A massless particle in a harmonic trap with a Gaussian dimple: local-energy bounds for a nonlocal operator

In the continuum in three dimensions (ħ = c = 1), H = |p| + V(r), where |p| = √(−∇²) and V = r²/2 − 5e^(−0.5r²). Bound the lowest level E for ℓ = 0, ℓ = 1 and ℓ = 3. Gaps are relative to the kinetic energy.

Bounds are rounded outwards (lower ones down, upper ones up). Gaps come from the printed numbers.

Dividing out r^ℓ turns each sector into the radial problem in D = 3 + 2ℓ dimensions. The kernel of |p| is negative off the diagonal, so Barta's inequality survives: E ≥ inf L, with L = V + (|p|ψ)/ψ, for any positive ψ. Take ψ = z^h Q(z), with z = a²/(a² + r²), h = (D + 1)/2 and a polynomial Q. Since z^h is the Poisson kernel, |p| acts on it by a derivative in a, and further derivatives give |p|z^(h+j) = z^h Tⱼ(z)/a, with T₀ = 2hz − 1 and Tⱼ₊₁ = Tⱼ + [Tⱼ/2 − (1 − z)(hTⱼ + zTⱼ′)]/(h + j). For each number of terms, a is chosen anew and linear programs choose Q, which is rounded to integers, and interval arithmetic proves each infimum. The tables show L at a few radii, the Ritz upper bound from the same functions, and the gap between the two bounds.

For ℓ = 0, D = 3, and the recursion starts with T₀ = −1 + 4z, T₁ = −1/4 − 2z + 6z², T₂ = −1/8 − z/2 − 3z² + 8z³ and T₃ = −5/64 − z/4 − 3z²/4 − 4z³ + 10z⁴.
- a = 0.8 and Q = 1 give L = V + (−5 + 20z)/4 ≥ −2.09, tightest at r ≈ 0.71. This ψ has ⟨|p|⟩ = 15/8 and ⟨V⟩ ≈ −3.5743.
- a = 1.2 and Q = 1 + 3141z give L = V + (−15725 − 125560z + 376920z²)/(24Q) ≥ −1.94, tightest at r ≈ 0.48.
- a = 1.5 and Q = 12 − 50z + 73z² give L = V + (−69 + 892z − 4152z² + 4672z³)/(12Q) ≥ −1.811, tightest at r ≈ 0.47.
- a = 1.5 and Q = 11 − 48z + 74z² + 23z³ give L = V + (−643 + 6224z − 33744z² + 32000z³ + 14720z⁴)/(96Q) ≥ −1.806, tightest at r ≈ 0.60.
- a = 1.5 and Q = 1 + 736z − 2397z² + 5988z³ + 1558z⁴ − 1778z⁵ give L ≥ −1.7941, tightest at r ≈ 0 and 0.71.
terms | L(0.12) | L(0.4) | L(0.8) | L(1.5) | L(4) | lower | upper | gap | lower bound's time
1 | −1.32 | −1.79 | −2.06 | −0.64 | 6.94 | −2.09 | −1.699 | 19% | 6 ms
2 | −1.88 | −1.93 | −1.82 | −0.75 | 4.23 | −1.94 | −1.781 | 7.9% | 90 ms
3 | −1.804 | −1.810 | −1.802 | −1.720 | 7.838 | −1.811 | −1.7880 | 1.1% | 0.1 s
4 | −1.781 | −1.799 | −1.799 | −1.801 | 7.456 | −1.806 | −1.7925 | 0.67% | 0.2 s
6 | −1.7938 | −1.7930 | −1.7938 | −1.7927 | 2.488 | −1.7941 | −1.79270 | 0.069% | 0.2 s
With up to eight terms Ritz reaches −1.79270, which leaves a gap of 0.069% of the kinetic energy, itself about 2.02.

For ℓ = 1, D = 5, and the recursion starts with T₀ = −1 + 6z, T₁ = −1/6 − 2z + 8z², T₂ = −1/16 − 3z/8 − 3z² + 10z³ and T₃ = −1/32 − 3z/20 − 3z²/5 − 4z³ + 12z⁴.
- a = 1 and Q = 1 give L = V + (−1 + 6z) ≥ −0.66, tightest at r ≈ 0.77. This ψ has ⟨|p|⟩ = 5/2 and ⟨V⟩ ≈ −2.8253.
- a = 1.2 and Q = 1 + 3563z give L = V + (−17845 − 213600z + 855120z²)/(36Q) ≥ −0.57, tightest at r ≈ 0.80.
- a = 1.5 and Q = 3 − 17z + 34z² give L = V + (−55 + 942z − 5712z² + 8160z³)/(36Q) ≥ −0.455, tightest at r ≈ 0.76.
- a = 1.5 and Q = 9 − 47z + 86z² − 12z³ give L = V + (−370 + 7053z − 37608z² + 54480z³ − 8640z⁴)/(90Q) ≥ −0.451, tightest at r ≈ 0.72.
- a = 1.2 and Q = 244 − 2279z + 10284z² − 11742z³ + 5423z⁴ − 854z⁵ give L ≥ −0.43868, tightest at r ≈ 0.47, 0.93 and 1.6.
terms | L(0.15) | L(0.5) | L(1) | L(2) | L(5) | lower | upper | gap | lower bound's time
1 | −0.06 | −0.49 | −0.53 | 1.52 | 11.73 | −0.66 | −0.325 | 12% | 4 ms
2 | −0.18 | −0.44 | −0.50 | 0.90 | 8.66 | −0.57 | −0.432 | 4.9% | 80 ms
3 | −0.377 | −0.433 | −0.440 | −0.306 | 12.32 | −0.455 | −0.4359 | 0.67% | 0.1 s
4 | −0.402 | −0.440 | −0.440 | 0.039 | 12.47 | −0.451 | −0.4366 | 0.51% | 0.2 s
6 | −0.42970 | −0.43856 | −0.43848 | −0.3670 | 11.70 | −0.43868 | −0.43703 | 0.058% | 0.4 s
With up to eight terms Ritz reaches −0.43704, which leaves a gap of 0.058% of the kinetic energy, itself about 2.84.

For ℓ = 3, D = 9, and the recursion starts with T₀ = −1 + 10z, T₁ = −1/10 − 2z + 12z², T₂ = −1/40 − z/4 − 3z² + 14z³ and T₃ = −1/112 − z/14 − 3z²/7 − 4z³ + 16z⁴.
- a = 1.2 and Q = 1 give L = V + (−5 + 50z)/6 ≥ 1.55, tightest at r ≈ 1.0. This ψ has ⟨|p|⟩ = 15/4 and ⟨V⟩ ≈ −1.9764.
- a = 1.5 and Q = 1 − 23z + 634z² give L = V + (−291 − 2050z − 43560z² + 177520z³)/(30Q) ≥ 1.648, tightest at r ≈ 1.1.
- a = 1.5 and Q = 16 − 129z + 393z² − 185z³ give L = V + (−6313 + 186460z − 1482720z² + 3495520z³ − 1657600z⁴)/(840Q) ≥ 1.7085, tightest at r ≈ 0 and 1.1.
- a = 1.5 and Q = 1 + 1170z − 9113z² + 52653z³ − 55721z⁴ + 18029z⁵ give L ≥ 1.71397, tightest at r ≈ 0.67 and 1.1.
- With two terms the search removed under 15% of the error, so no bound is listed.
terms | L(0.2) | L(0.6) | L(1.2) | L(2.5) | L(6) | lower | upper | gap | lower bound's time
1 | 2.39 | 1.84 | 1.62 | 3.63 | 17.49 | 1.55 | 1.774 | 5.5% | 6 ms
3 | 2.121 | 1.847 | 1.655 | 2.403 | 8.472 | 1.648 | 1.7162 | 1.7% | 0.2 s
4 | 1.7155 | 1.7251 | 1.7106 | 2.076 | 18.03 | 1.7085 | 1.71444 | 0.15% | 0.2 s
6 | 1.7300 | 1.71416 | 1.71404 | 1.8128 | 14.04 | 1.71397 | 1.714345 | 0.0092% | 0.3 s
With up to eight terms Ritz reaches 1.714345, which leaves a gap of 0.0092% of the kinetic energy, itself about 4.06.

The step from ℓ = 0 to ℓ = 1 is between 1.3540 and 1.3571.